7 to 43 fermions held together by anharmonic springs

N identical fermions move in the three-dimensional continuum at zero total momentum, with H = Σpᵢ²/2m + Σv(rᵢⱼ) over all pairs and v(r) = r² + 0.1 r⁴. Units are ħ = m = 1. They have three spin states. Bound the bottom E of the spectrum when these hold 3 + 3 + 1, 8 + 3 + 2 or 20 + 13 + 10 particles.

Bounds are rounded outwards (lower ones down, upper ones up), with each boson energy in the summary rounded up. Gaps come from the printed numbers.

Pairs. At zero total momentum H is the sum over pairs of ap² + v with a = 2/N (Hall–Post), so an even pair is above that operator's lowest even level, and an odd pair above its lowest odd one. Even pairs outnumber odd ones by at most Σ(column − row) over the Young diagram whose columns are the spin populations.
Stars. H is also half the sum, over each choice of a central particle, of the others moving independently around it in ap² + v with a = 1/(N − 1) (Lévy-Leblond). They must fill its levels by Pauli's rule. Let Fₙ be the sum of the lowest n states; labels such as 1p count the levels within a partial wave. A spin state with n particles then contributes [(N − n)Fₙ + nFₙ₋₁]/2.
Upper bounds come from determinants of oscillator orbitals, the lowest being exp(−r²/2s), filled in the order x, y, z, xx, xy, xz, yy, …. With Q quanta, their internal kinetic energy is (Q + (3/2)(N − 1))/2s, and their potential energy is a sum of Talmi integrals Iₖ, the means of v in the densities r²ᵏ exp(−r²/2s). As v is convex in r², any tangent α + λr² lies below it, and that solvable problem bounds E from the same side (envelope theory).

N = 3 + 3 + 1. At a = 2/7 the even and odd levels are at least 1.698 and 2.886. The diagram gives −1, so at least 11 of the 21 pairs are odd, and E ≥ 10 × 1.698 + 11 × 2.886 ≥ 48.72. At a = 1/6 the lowest states are at or above 1.281 (1s) and 2.169 (1p ×3), so E ≥ 4 F₃ + 3 F₂ + 3 F₁ = 4 × 5.619 + 3 × 3.450 + 3 × 1.281 ≥ 36.66. The determinant has Q = 4 and ⟨H⟩ = 6.5/s + 9I₀ + 10I₁ + 2I₂. At s = 0.233, I₀, I₁, … ≈ 0.7804, 1.355, 1.973, so ⟨H⟩ ≈ 27.90 + 24.52 and E ≤ 52.42. The tangent at r = 1.03 has α ≈ −0.11255 and λ ≈ 1.2122, so E ≥ 21α + 13√(14λ) ≥ 51.19.

N = 8 + 3 + 2. At a = 2/13 the even and odd levels are at least 1.229 and 2.080. The diagram gives −25, so on average at least 51.5 of the 78 pairs are odd, and E ≥ 26.5 × 1.229 + 51.5 × 2.080 ≥ 139.6. At a = 1/12 the lowest states are at or above 0.895 (1s), 1.509 (1p ×3) and 2.137 (1d ×5), so E ≥ 2.5 F₈ + 4 F₇ + 5 F₃ + 7 F₂ + F₁ = 2.5 × 13.970 + 4 × 11.833 + 5 × 3.913 + 7 × 2.404 + 1 × 0.895 ≥ 119.5. The determinant has Q = 14 and ⟨H⟩ = 16/s + (161/8)I₀ + (355/8)I₁ − (49/8)I₂ + (157/8)I₃. At s = 0.173, I₀, I₁, … ≈ 0.5639, 0.9698, 1.400, 1.853, so ⟨H⟩ ≈ 92.5 + 82.2 and E ≤ 174.7. The tangent at r = 0.978 has α ≈ −0.09149 and λ ≈ 1.191, so E ≥ 78α + 32√(26λ) ≥ 170.9.

N = 20 + 13 + 10. At a = 2/43 the even and odd levels are at least 0.663 and 1.116. The diagram gives −280, so on average at least 591.5 of the 903 pairs are odd, and E ≥ 311.5 × 0.663 + 591.5 × 1.116 ≥ 866. At a = 1/42 the lowest states are at or above 0.471 (1s), 0.791 (1p ×3), 1.115 (1d ×5), 1.121 (2s), 1.443 (1f ×7) and 1.453 (2p ×3), so E ≥ 11.5 F₂₀ + 10 F₁₉ + 15 F₁₃ + 6.5 F₁₂ + 16.5 F₁₀ + 5 F₉ = 11.5 × 24.000 + 10 × 22.547 + 15 × 13.869 + 6.5 × 12.426 + 16.5 × 9.540 + 5 × 8.419 ≥ 989. The determinant has Q = 84 and ⟨H⟩ = 73.5/s + ⟨V⟩. At s = 0.0981, ⟨H⟩ ≈ 749.24 + 684.77 and E ≤ 1435. The tangent at r = 0.842 has α ≈ −0.05026 and λ ≈ 1.142, so E ≥ 903α + 147√(86λ) ≥ 1411.

Summary. The first bound puts every pair in the even level. The gap is between the best lower bound and the upper one, relative to the trial state's kinetic energy.
N | no Pauli rule | parity | stars | envelope | upper bound | gap
3 + 3 + 1 | 35.65 | 48.72 | 36.66 | 51.19 | 52.42 | 4.4% (envelope)
8 + 3 + 2 | 95.8 | 139.6 | 119.5 | 170.9 | 174.7 | 4.1% (envelope)
20 + 13 + 10 | 598 | 866 | 989 | 1411 | 1435 | 3.2% (envelope)
Subtracting the energy of a Gaussian state of as many bosons proves that antisymmetry costs at least 51.19 − 35.69 = 15.50 for N = 7, 170.9 − 96.0 = 74.9 for N = 13 and 1411 − 600 = 811 for N = 43.